Density-matrix bounds for HBeSH as the Be–S bond stretches, (8e, 8o)

The model geometry is planar Cs, with these bond lengths in Å: Be–S 1.92; Be–H1 1.33; S–H2 1.35. Angles: S–Be–H1 180°, H2–S–Be 92°. From there Be–S is set to r = 1.6, 1.92, 2.3, 2.8, 3.3, 3.8 and 4.8 Å, the pieces moving rigidly. At each point H is the Coulomb Hamiltonian of 8 electrons in the 8 natural orbitals of a ¹A′ CASSCF/cc-pVDZ solution, with 7 inner orbitals (6 a′, 1 a″) kept full. This finite model is defined by its integrals in double precision, and its lower bounds say nothing about the continuum.

Orbitals at 1.92 Å (Cs labels; main atomic weights; outer means beyond the valence shells):
1 (a′): on S; S 3s 70%, S 3p 18%
2 (a″): S 3pπ
3 (a′): σ(Be–S); S 3p 74%, Be 2s 14%
4 (a′): σ(Be–H1); H1 1s 66%, Be 2s 15%
5 (a′): partly outer
6 (a″): partly outer S d
7 (a′): σ*(Be–H1); Be 2p 45%, H1 1s 18%, non-valence 21%
8 (a′): partly outer

E(r) is H's lowest singlet eigenvalue, in millihartree (mEh) from −413.367 hartree. The correlation energy will mean its depth below the restricted Hartree–Fock solution of H that is reached from Φ, the closed-shell determinant of these orbitals with most weight in that state. How do the lower bounds hold up along this path, and do MP2 or coupled cluster fall below them?

Energy bounds are rounded outwards (lower ones down, upper ones up), and MP2, CCSD and CCSD(T) energies towards E. The bounds' gaps, and the percentages that follow, come from the printed numbers.

⟨H⟩ is linear in the one- and two-electron density matrices (the moments), so its minimum under conditions that every state obeys is a lower bound, here certified in interval arithmetic. The minimizing moments are called the optimum. With annihilators a, occupations n = a†a and their total N, ⟨B†B⟩ ≥ 0 for any linear combination B of monomials aa (D), a†a† (Q) or a†a (G). For aaa (T1) or a†aa (T2), the three-electron terms cancel in ⟨B†B + BB†⟩ ≥ 0. The moments are spin-invariant, and obey the sum rules ⟨X(N − 8)⟩ = ⟨XS_z⟩ = 0 for X = 1 or a†a.

Full CI gives the trial state Ψ (¹A′), which is numerically exact, so the gaps below are the lower bounds' own slack.
r | natural occupations | weight of Φ | correlation energy | E ≤
1.6 Å | 2.00 1.98 1.98 1.97 0.02 0.02 0.02 0.01 | 0.97 | 50.6 | −2.286
1.92 Å | 2.00 1.98 1.98 1.97 0.02 0.02 0.02 0.01 | 0.97 | 50.5 | −50.160
2.3 Å | 2.00 1.99 1.97 1.97 0.03 0.02 0.02 0.01 | 0.96 | 51.5 | −23.811
2.8 Å | 2.00 1.99 1.97 1.92 0.08 0.02 0.01 0.01 | 0.94 | 57.1 | 30.594
3.3 Å | 1.99 1.99 1.97 1.77 0.23 0.02 0.01 0.01 | 0.87 | 72.7 | 69.549
3.8 Å | 1.99 1.99 1.97 1.55 0.46 0.02 0.01 0.01 | 0.76 | 97.1 | 89.851
4.8 Å | 1.99 1.99 1.97 1.18 0.82 0.02 0.01 0.01 | 0.58 | 146 | 100.814

Lower bounds, with each gap as a share of the correlation energy:
r | DQ | DQG | DQG+T1 | DQG+T1+T2
1.6 Å | −109.7 (212%) | −5.63 (6.6%) | −3.536 (2.5%) | −2.332 (0.091%)
1.92 Å | −155.2 (208%) | −52.98 (5.6%) | −51.196 (2.1%) | −50.197 (0.073%)
2.3 Å | −127.0 (200%) | −26.52 (5.3%) | −24.868 (2.1%) | −23.841 (0.058%)
2.8 Å | −94.8 (220%) | 26.94 (6.4%) | 29.066 (2.7%) | 30.566 (0.049%)
3.3 Å | −402 (649%) | 64.72 (6.6%) | 67.53 (2.8%) | 69.519 (0.041%)
3.8 Å | −542 (651%) | 84.94 (5.1%) | 88.022 (1.9%) | 89.816 (0.036%)
4.8 Å | −748 (581%) | 95.96 (3.3%) | 99.142 (1.1%) | 100.786 (0.019%)
mean seconds | 0.2 | 0.3 | 0.7 | 5.8

Next is the DQG optimum, uncertified. An eigenvalue is the least value of a condition's mean square over B with coefficients of norm 1 (– if above −10⁻⁵).
r | DQG gap | largest difference from Ψ's occupations | T1 eigenvalue | T2 eigenvalue | gap closed by T1
1.6 Å | 3.344 | 0.0027 | −0.0027 | −0.0056 | 63%
1.92 Å | 2.82 | 0.0030 | −0.0033 | −0.0055 | 63%
2.3 Å | 2.709 | 0.0035 | −0.0036 | −0.0056 | 61%
2.8 Å | 3.654 | 0.0072 | −0.0029 | −0.0056 | 58%
3.3 Å | 4.829 | 0.010 | −0.0034 | −0.0054 | 58%
3.8 Å | 4.911 | 0.022 | −0.0039 | −0.0063 | 63%
4.8 Å | 4.854 | 0.094 | −0.0051 | −0.0068 | 66%

At 1.92 Å, Ψ has the leading weights |22220000⟩ 0.966, |21121100⟩ 0.0057, |22200002⟩ 0.0038 (digits are occupations of that point's natural orbitals, in order). The DQG optimum violates T2, for example on orbitals 2 [S 3pπ], 3 [σ(Be–S)], 5 [partly outer] and 6 [partly outer S d]. Take B₁ = a†₆↓a₆↑a₃↑ and B₂ = a†₅↓a₆↑a₂↑ (braces are anticommutators).
rounded mean of | Ψ | DQG
{B₁†, B₁} = n₃↑n₆↑(1−n₆↓) + (1−n₃↑)(1−n₆↑)n₆↓ = n₆↓ + n₃↑n₆↑ − n₃↑n₆↓ − n₆↑n₆↓ | 0.0033 | 0.0029
{B₂†, B₂} = n₂↑(1−n₅↓)n₆↑ + (1−n₂↑)n₅↓(1−n₆↑) | 0.0034 | 0.0007
{B₁†, B₂} = −[n₆↑ + (1−n₆↑)]a†₃↑a†₅↓a₆↓a₂↑ = −a†₃↑a†₅↓a₆↓a₂↑ | 0.0026 | 0.0039
In the last column the cross term's size exceeds the Cauchy–Schwarz limit √(0.0029×0.0007) = 0.0014. For B = B₁ − B₂, ⟨B†B + BB†⟩ = 0.0029 + 0.0007 − 2×0.0039 = −0.0042, against 0.0015 in Ψ. Alone, this 2×2 block gives E ≥ −52.75, closing 8.2% of the gap.

That optimum also violates T1, for example on orbitals 2 [S 3pπ], 3 [σ(Be–S)] and 6 [partly outer S d]. Take B₁ = a₆↑a₃↓a₃↑ and B₂ = a₆↑a₂↓a₂↑.
rounded mean of | Ψ | DQG
{B₁†, B₁} = n₃↑n₃↓n₆↑ + (1−n₃↑)(1−n₃↓)(1−n₆↑) = 1 − n₃↑ − n₃↓ − n₆↑ + n₃↑n₃↓ + n₃↑n₆↑ + n₃↓n₆↑ | 0.0078 | 0.0054
{B₂†, B₂} = n₂↑n₂↓n₆↑ + (1−n₂↑)(1−n₂↓)(1−n₆↑) | 0.0035 | 0.0010
{B₁†, B₂} = [n₆↑ + (1−n₆↑)]a†₃↑a†₃↓a₂↓a₂↑ = a†₃↑a†₃↓a₂↓a₂↑ | 0.0042 | 0.0044
In the last column the cross term's size exceeds the Cauchy–Schwarz limit √(0.0054×0.0010) = 0.0023. For B = B₁ − B₂, ⟨B†B + BB†⟩ = 0.0054 + 0.0010 − 2×0.0044 = −0.0024, against 0.0029 in Ψ. Alone, this 2×2 block gives E ≥ −52.90, closing 2.8% of the gap.

At 3.8 Å, where the DQG gap is largest in mEh, Ψ has the leading weights |22220000⟩ 0.756, |22202000⟩ 0.223, |22020200⟩ 0.0049. The DQG optimum violates T1, for example on orbitals 1 [S 3s], 2 [S 3pπ] and 7 [outer S d]. For B = a₇↑a₂↑a₁↑, {B†, B} = n₁↑n₂↑n₇↑ + (1−n₁↑)(1−n₂↑)(1−n₇↑) = 1 − n₁↑ − n₂↑ − n₇↑ + n₁↑n₂↑ + n₁↑n₇↑ + n₂↑n₇↑ has the rounded mean 0.000 in Ψ, but −0.002 in that optimum. Alone, this inequality gives E ≥ 85.56, closing 13% of the gap.

That optimum also violates T2, for example on orbitals 2 [S 3pπ], 6 [σ*(Be–H1)] and 7 [outer S d]. For B = a†₆↑a₇↑a₂↑, {B†, B} = n₂↑(1−n₆↑)n₇↑ + (1−n₂↑)n₆↑(1−n₇↑) = n₆↑ − n₂↑n₆↑ + n₂↑n₇↑ − n₆↑n₇↑ has the mean 0.0009 in Ψ, but −0.0015 in that optimum. Alone, this inequality gains next to nothing.

At 4.8 Å, Ψ has the leading weights |22220000⟩ 0.577, |22202000⟩ 0.402, |22020200⟩ 0.0037. The DQG optimum violates T2, for example on orbitals 2 [S 3pπ] and 7 [outer S d]. For B = a†₇↓a₇↑a₂↑, {B†, B} = n₂↑n₇↑(1−n₇↓) + (1−n₂↑)(1−n₇↑)n₇↓ = n₇↓ + n₂↑n₇↑ − n₂↑n₇↓ − n₇↑n₇↓ has the mean 0.0008 in Ψ, but −0.0018 in that optimum. Alone, this inequality, the better of two tried, gives E ≥ 96.49, closing 11% of the gap.

MP2, CCSD (iterated from the CISD amplitudes) and CCSD(T) are floating-point values for the same H, on the restricted Hartree–Fock solution that Φ relaxes to. A value below a lower bound is marked with the first rung that shows it. Unmarked values lie above E.
r | HOMO–LUMO gap (hartree) | MP2 | CCSD | CCSD(T)
1.6 Å | 0.89 | 10.2 | −2.090 | −2.224
1.92 Å | 0.84 | −37.6 | −49.967 | −50.096
2.3 Å | 0.67 | −10.6 | −23.59 | −23.732
2.8 Å | 0.47 | 48.5 | 31.12 | 30.758
3.3 Å | 0.34 | 99.6 | 70.89 | 69.83
3.8 Å | 0.25 | 134.7 | 92.2 | 89.924
4.8 Å | 0.16 | 163.7 | 104.9 | 98.83 < DQG+T1
CCSD(T) is below this H's exact energy at 4.8 Å, by at least 100.786 − 98.83 = 1.956 mEh (1.3% of the correlation energy).

One point's lower bound and another's upper bound enclose E(4.8 Å) − E(1.92 Å), which the trial energies put at 150.974.
conditions | at least | at most | width over that
DQG | 95.96 − (−50.160) = 146.12 | 100.814 − (−52.98) = 153.794 | 5.1%
DQG+T1 | 99.142 − (−50.160) = 149.302 | 100.814 − (−51.196) = 152.01 | 1.8%
DQG+T1+T2 | 100.786 − (−50.160) = 150.946 | 100.814 − (−50.197) = 151.011 | 0.043%
DQG proves that 1.92 Å is the lowest of these points in this orbital space, whereas DQ cannot rule out 1.6 Å, 2.3 Å, 2.8 Å, 3.3 Å, 3.8 Å or 4.8 Å.